Quantum Max Cut on a bipartite graph with 10 vertices and 14 edges

On 10 qubits, hᵢⱼ = (1 − SWAPᵢⱼ)/2 projects on a singlet. Bound the top eigenvalue λ of Σ hᵢⱼ over the 14 edges 1–2, 1–10, 2–3, 2–5, 3–4, 3–10, 4–5, 5–6, 5–8, 6–7, 7–8, 7–10, 8–9, 9–10.

Bounds are rounded outwards (lower ones down, upper ones up). Percentages come from the printed bounds, and the share of λ that the matching achieves is rounded down.

Any state's score bounds λ from below. A maximum cut, {1,3,5,7,9} | {2,4,6,8,10}, takes every edge, and scores 14/2 as a product state. Singlets on the matching 1–10, 2–5, 3–4, 6–7, 8–9 leave 1/4 on the other edges, and score 5 + 9/4 = 7.25.

From above, a star of d edges has Σh ≤ (d+1)/2, so the positive parts of 2⟨h⟩ − 1 form a fractional matching. Its dual, yᵢ + yⱼ ≥ 1 with y = 1 on {1,3,5,7,9} (0 elsewhere), gives λ ≤ (14 + 5)/2 = 9.5.

Squares of Hermitian operators are nonnegative, and expand by h² = h and {hᵢⱼ, hᵢₖ} = (hᵢⱼ + hᵢₖ − hⱼₖ)/2. Images are under the 4 symmetries generated by (1 4)(2 3)(5 10)(6 9)(7 8) and (1 6)(2 7)(3 8)(4 9)(5 10).
  (3 − 2(h₁,₂ + h₁,₁₀))² = 9 − 6(h₁,₂ + h₁,₁₀) − 2h₂,₁₀, weight 10, 4 images
  (10 − 7h₁,₂ − 4(h₂,₃ + h₂,₅))² = 100 − 63h₁,₂ − 42(h₂,₃ + h₂,₅) − 14(h₁,₃ + h₁,₅) − 8h₃,₅, weight 3, 4 images
  (10 − 5(h₁,₁₀ + h₉,₁₀) − 3(h₃,₁₀ + h₇,₁₀))² = 100 − 47.5(h₁,₁₀ + h₉,₁₀) − 31.5(h₃,₁₀ + h₇,₁₀) − 7.5(h₁,₃ + h₁,₇ + h₃,₉ + h₇,₉) − 12.5h₁,₉ − 4.5h₃,₇, weight 4, 2 images
The weighted sum is ≥ 0, with constant 4×10×9 + 4×3×100 + 2×4×100 = 2360. Dropping non-edges, each coefficient of −h should reach 252:
  1–2, 3–4, 6–7, 8–9: 10×6 + 3×63 = 249, short by 3 each
  1–10, 4–5, 5–6, 9–10: 10×6 + 4×47.5 = 250, short by 2 each
  2–3, 7–8: 2×3×42 = 252
  2–5, 3–10, 5–8, 7–10: 3×42 + 4×31.5 = 252
Since h ≤ 1, λ ≤ (2360 + 20)/252 < 9.4445.

Diagonalization certifies 9.00712 ≤ λ ≤ 9.00713. Measured from the lower end, the stars are 5.5% off and these squares 4.9%. At level k of a hierarchy, a semidefinite program finds the best sum of squares of degree-k polynomials in Paulis or swaps:
  Pauli level 1 (15 moments): λ ≤ 14.0001, 55% off
  swap level 1 (193 moments): λ ≤ 9.0805, 0.81% off
  Pauli level 2 (193 moments, 0.2 s): λ ≤ 9.0314, 0.27% off
  swap level 1 plus products of two edges (635 moments, 0.6 s): λ ≤ 9.00713, <0.001% off

Uncertified ⟨h⟩ at swap level 1 (in brackets, the top eigenstate), for one edge of each symmetry class: 0.76 (0.75) on 1–2, 0.64 (0.64) on 1–10, 0.61 (0.61) on 2–3, 0.56 (0.56) on 2–5.

Total spin 5 scores 0. For each lower total spin S, the top eigenvalue, and its bound from swap level 1 with ⟨hS²⟩ = S(S+1)⟨h⟩ imposed:
  S = 4, irrep [9,1], dimension 10 − 1 = 9: x/2 ≈ 3.062, where x³ − 10x² + 27x − 20 = 0; bound 3.063
  S = 3, irrep [8,2], dimension 45 − 10 = 35: 5.687; bound 5.801
  S = 2, irrep [7,3], dimension 120 − 45 = 75: 7.373; bound 7.573
  S = 1, irrep [6,4], dimension 210 − 120 = 90: 8.487; bound 8.640
  S = 0, irrep [5,5], dimension 252 − 210 = 42: 9.007; bound 9.079
Only S = 0 has a bound reaching λ.

By the printed squares alone, the matching achieves 7.25/9.4445 ≥ 76.7% of λ.